Bounds on the addition energy of an 11-site piece of the triangular lattice in the Hubbard model

The sites, with one orbital each, lie on a triangular grid:

 1   2
   3   4   5   6   7
         8       9
          10  11

The 15 nearest-neighbour bonds are 1–2–…–7, 10–11, 1–3, 2–4, 4–8, 5–8, 6–9, 7–9, 8–10 and 9–11. The Hamiltonian is H = −Σ tᵢⱼhᵢⱼ + U Σ nᵢ↑nᵢ↓, where hᵢⱼ = Σσ (c†ᵢσ cⱼσ + h.c.) hops along a bond. The hopping tᵢⱼ is 1.5 on 7–9, and 1 on the other bonds, with U = 3.

E(N) is the lowest energy of this finite lattice model with N electrons and any spin. We bound Δ = E(7) + E(5) − 2E(6).

Bounds are rounded outwards (lower ones down, upper ones up). Differences and percentages come from the printed numbers.

The one-electron levels are −2.9862, −2.5573, −1.6746, −1.1346, 0.2724, 0.4450, 1 (twice), 1.6404, 1.9346 and 2.0604, so six free electrons close a shell below a gap of 0.5400. Site by site, the frontier orbitals are (0.37, 0.31, 0.31, −0.16, −0.36, 0.08, 0.26, −0.52, 0.23, −0.35, −0.07) at −1.6746 and (0.16, 0.09, 0.09, −0.15, −0.38, −0.31, −0.10, 0.03, 0.13, 0.56, 0.60) at −1.1346.

energy | N = 5 | N = 6 | N = 7 | second difference
free electrons | −12.7616 | −14.4362 | −15.5708 | 0.5400
least interaction energy | 0 | 0 | 0 | 0
best determinant found (upper bounds) | −11.017 | −11.876 | −12.442 | 0.293
Lanczos vector (upper bounds) | −11.429 | −12.468 | −13.152 | 0.355

The Lanczos vectors have spins 1/2, 0 and 1/2. To prove Δ > 0, lower bounds on E(5) and E(7) must add up to more than 2×(−12.468) = −24.936. For each N we minimize ⟨H⟩ over moments for which ⟨A†B⟩ is a positive semidefinite matrix and ⟨A†(Σnᵢ − N)⟩ = 0, averaging over the symmetry (2↔3), and verify the dual solution in interval arithmetic. For N = 5 and 7 every multiplet has a member with total Sᶻ = ½, so that is fixed too. Rung 0 draws A and B from 1, cᵢσ, nᵢ, nᵢ↑nᵢ↓, cᵢ↑cᵢ↓ and the spins Sᵢ, and each later rung adds a family, all together with adjoints, spin-rotated images and i ↔ j.

rung | added | most moments | seconds | E(5) ≥ | E(6) ≥ | E(7) ≥ | Δ ≥ | Δ ≤
0 | – | 625 | 0.7 | −12.762 | −14.437 | −15.571 | −3.397 | 4.293
1 | nᵢ↓cᵢ↑ on the 11 sites | 899 | 1.4 | −11.884 | −13.119 | −13.587 | −0.535 | 1.657
2 | Sᶻᵢcⱼ↑ + S⁻ᵢcⱼ↓ on the 15 bonds | 2310 | 15 | −11.548 | −12.662 | −13.300 | 0.088 | 0.743
3 | c†ᵢσ cⱼσ′ and cᵢσ cⱼσ′ on the 15 bonds | 4235 | 64 | −11.503 | −12.624 | −13.275 | 0.158 | 0.667

Rung 2 is the first to prove Δ > 0. By the last, six electrons are favoured over both 5 and 7 for every chemical potential between −12.468 + 11.503 = −0.965 and −13.275 + 12.468 = −0.807. The last brackets on the three energies are 0.074, 0.156 and 0.123 wide, which makes that on Δ 0.509 wide, or 143% of the trial states' |Δ|.

Rung 2 gives these bounds when it is told less about the sector.

rung 2 with | E(5) ≥ | E(6) ≥ | E(7) ≥ | Δ ≥ | Δ ≤
no condition on Sᶻ | −11.612 | −12.662 | −13.355 | −0.031 | 0.743
only ⟨Σnᵢ⟩ = N | −11.612 | −12.663 | −13.355 | −0.031 | 0.745

These are some of the last rung's uncertified moments, with the symmetry-averaged trial states' in brackets.

moment | N = 5 | N = 6 | N = 7
⟨n₁⟩ | 0.375 (0.382) | 0.480 (0.491) | 0.575 (0.572)
⟨n₂⟩ | 0.503 (0.516) | 0.566 (0.586) | 0.621 (0.629)
⟨n₄⟩ | 0.535 (0.534) | 0.568 (0.573) | 0.630 (0.628)
⟨n₅⟩ | 0.377 (0.364) | 0.504 (0.487) | 0.670 (0.673)
⟨n₆⟩ | 0.491 (0.495) | 0.553 (0.539) | 0.612 (0.609)
⟨n₇⟩ | 0.536 (0.551) | 0.611 (0.641) | 0.658 (0.665)
⟨n₈⟩ | 0.485 (0.489) | 0.595 (0.643) | 0.701 (0.715)
Σ⟨nᵢ↑nᵢ↓⟩ | 0.276 (0.315) | 0.377 (0.459) | 0.536 (0.588)

Around other electron numbers, rung 2 gives:

N | E(N) ≥ | E(N) ≤ | Δ ≥ | trial Δ | Δ ≤
2 | −5.800 | −5.764 | – | – | –
3 | −8.161 | −8.108 | 0.210 | 0.323 | 0.429
4 | −10.206 | −10.129 | 0.549 | 0.721 | 0.875
5 | −11.548 | −11.429 | −0.010 | 0.261 | 0.499
6 | −12.662 | −12.468 | 0.088 | 0.355 | 0.743
7 | −13.300 | −13.152 | 0.204 | 0.549 | 0.845
8 | −13.438 | −13.287 | 0.801 | 1.210 | 1.512
9 | −12.473 | −12.212 | −0.217 | 0.433 | 0.955
10 | −11.203 | −10.704 | – | – | –